A wire network of seven cells at flux 1/4 per square

· · 1 2 ·
3 4 4 4 ·
5 4 4 6 6
· 7 7 · ·

Equal digits mark the unit squares of one cell, and thin wires follow the cells' outlines. With f = 1/4 flux quanta per square, bound the lowest eigenvalue λ of (−i d/ds − a)², where a is the vector potential along a wire and junctions are Kirchhoff. In a superconductor, λ sets the Little–Parks shift of Tc.

Bounds are rounded outwards (lower ones down, upper ones up). Percentages come from the printed bounds.

From the picture's lower left corner, the junctions are at A(3, 4), B(1, 3), C(2, 3), D(3, 3), E(4, 3), F(0, 2), G(1, 2), H(4, 2), I(1, 1), J(3, 1). A ring of length P whose flux is δ from an integer costs at least (2πδ/P)². Share out each wire's kinetic energy among rings:

cells enclosed | wires | P | flux | level | share | share×level ≥
1 | AC AD CD | 4 | 1/4 | π²/64 | 1/10 | 0.0154
2 | AD AE DE | 4 | 1/4 | π²/64 | 1/5 | 0.0308
3 | BF BG FG | 4 | 1/4 | π²/64 | 1/10 | 0.0154
5 | FG FI GI | 4 | 1/4 | π²/64 | 1/10 | 0.0154
6 | HJ HJ′ | 6 | 1/2 | π²/36 | 1/5 | 0.0548
7 | IJ IJ′ | 6 | 1/2 | π²/36 | 1/5 | 0.0548
1, 2 | AC AE CD DE | 6 | 1/2 | π²/36 | 1/10 | 0.0274
1, 4 | AC AD BC BG DE EH GI HJ IJ | 12 | 3/2 | π²/144 | 1/10 | 0.0068
2, 4 | AD AE BC BG CD EH GI HJ IJ | 12 | 3/2 | π²/144 | 1/10 | 0.0068
3, 4 | BC BF CD DE EH FG GI HJ IJ | 12 | 3/2 | π²/144 | 3/10 | 0.0205
3, 5 | BF BG FI GI | 6 | 1/2 | π²/36 | 1/10 | 0.0274
4, 5 | BC BG CD DE EH FG FI HJ IJ | 12 | 3/2 | π²/144 | 1/5 | 0.0137
1, 4, 6, 7 | AC AD BC BG DE EH GI HJ′ IJ′ | 16 | 5/2 | π²/256 | 1/10 | 0.0038
1, 2, 4, 5, 6 | AC AE BC BG EH FG FI HJ′ IJ | 16 | 5/2 | π²/256 | 1/10 | 0.0038
1, 2, 4, 5, 7 | AC AE BC BG EH FG FI HJ IJ′ | 16 | 5/2 | π²/256 | 1/10 | 0.0038

No wire's shares may exceed 1 in all, and each wire collects share×level from every ring through it. The phase θ is for later.

wire | cells beside it | ℓ | θ = 2πf∫x dy | share used | cost per probability
AC | 1 | 2 | −π | 3/5 | 0.0154 + 0.0274 + 0.0068 + 0.0038 + 0.0038 + 0.0038 = 0.0610
AD | 1, 2 | 1 | −3π/2 | 3/5 | 0.0154 + 0.0308 + 0.0068 + 0.0068 + 0.0038 = 0.0636
AE | 2 | 2 | −2π | 3/5 | 0.0308 + 0.0274 + 0.0068 + 0.0038 + 0.0038 = 0.0726
BC | 4 | 1 | 0 | 1 | 0.0068 + 0.0068 + 0.0205 + 0.0137 + 0.0038 + 0.0038 + 0.0038 = 0.0592
BF | 3 | 2 | 0 | 1/2 | 0.0154 + 0.0205 + 0.0274 = 0.0633
BG | 3, 4 | 1 | −π/2 | 9/10 | 0.0154 + 0.0068 + 0.0068 + 0.0274 + 0.0137 + 0.0038 + 0.0038 + 0.0038 = 0.0815
CD | 1, 4 | 1 | 0 | 4/5 | 0.0154 + 0.0274 + 0.0068 + 0.0205 + 0.0137 = 0.0838
DE | 2, 4 | 1 | 0 | 1 | 0.0308 + 0.0274 + 0.0068 + 0.0205 + 0.0137 + 0.0038 = 0.1030
EH | 4 | 1 | −2π | 1 | 0.0068 + 0.0068 + 0.0205 + 0.0137 + 0.0038 + 0.0038 + 0.0038 = 0.0592
FG | 3, 5 | 1 | 0 | 9/10 | 0.0154 + 0.0154 + 0.0205 + 0.0137 + 0.0038 + 0.0038 = 0.0726
FI | 5 | 2 | 0 | 3/5 | 0.0154 + 0.0274 + 0.0137 + 0.0038 + 0.0038 = 0.0641
GI | 4, 5 | 1 | −π/2 | 4/5 | 0.0154 + 0.0068 + 0.0068 + 0.0205 + 0.0274 + 0.0038 = 0.0807
HJ | 4, 6 | 2 | −3π/2 | 1 | 0.0548 + 0.0068 + 0.0068 + 0.0205 + 0.0137 + 0.0038 = 0.1064
HJ′ | 6 | 4 | −5π/2 | 2/5 | 0.0548 + 0.0038 + 0.0038 = 0.0624
IJ | 4, 7 | 2 | 0 | 1 | 0.0548 + 0.0068 + 0.0068 + 0.0205 + 0.0137 + 0.0038 = 0.1064
IJ′ | 7 | 4 | π | 2/5 | 0.0548 + 0.0038 + 0.0038 = 0.0624

The cheapest wire bounds the whole, so λ ≥ 0.0592, set by BC and EH. From above, London's trial state has constant modulus. If its phase winds (0, 0, 0, 2, 0, 0, 0) times around the cells, its loop currents 2πj obey Kirchhoff's equations, with lengths as resistances and winding − flux as the source:

4j₁ − j₂ − j₄ = −1/4
−j₁ + 4j₂ − j₄ = −1/4
4j₃ − j₄ − j₅ = −1/4
−j₁ − j₂ − j₃ + 10j₄ − j₅ − 2j₆ − 2j₇ = 2 − 5/4
−j₃ − j₄ + 4j₅ = −1/4
−2j₄ + 6j₆ = −1/2
−2j₄ + 6j₇ = −1/2

Thus j = (−7, −7, −7, 1, −7, −7, −7)/88, and Σj×(right side) = 59/352. Times 4π², over the total length 28, this gives λ ≤ 0.2364. The windings (0, 0, 0, 1, 0, 1, 1) give the next-lowest value, 0.2471.

Solving on each wire gives an exact count. The levels below k² number Σ⌊kℓ/π⌋ plus the negative pivots of the Hermitian matrix with diagonal Σ cot kℓ and off-diagonals −Σexp(iθ)/sin kℓ.

Here every kℓ is below π, so only the pivots count.

k | pivots, A to J | count
0.4706 | 3.42, 4.66, 3.17, 2.74, 2.54, 2.89, 2.19, 0.298, 0.031, 0.104 | 0
0.4707 | 3.42, 4.66, 3.17, 2.74, 2.54, 2.89, 2.19, 0.296, 0.022, −0.165 | 1

The count gives 0.221464 ≤ λ ≤ 0.221559. The rings reach 27% of that upper bound, and London's exceeds it by 6.7%.

The three methods at this and other fields:

flux f | rings' bound, best shares | λ | London's bound | windings
1/12 | 0.0224 | 0.0490 to 0.0491 | 0.0512 | (0, 0, 0, 1, 0, 0, 0)
1/6 | 0.0503 | 0.113 to 0.114 | 0.120 | (0, 0, 0, 1, 0, 0, 0)
1/4 | 0.0625 | 0.221464 to 0.221559 | 0.237 | (0, 0, 0, 2, 0, 0, 0)
1/3 | 0.0368 | 0.177 to 0.178 | 0.264 | (0, 0, 0, 2, 0, 1, 1)
5/12 | 0.0293 | 0.103 to 0.104 | 0.312 | (0, 1, 0, 2, 1, 1, 1)
1/2 | 0.0335 | 0.0821 to 0.0822 | 0.331 | (0, 1, 0, 2, 1, 1, 1)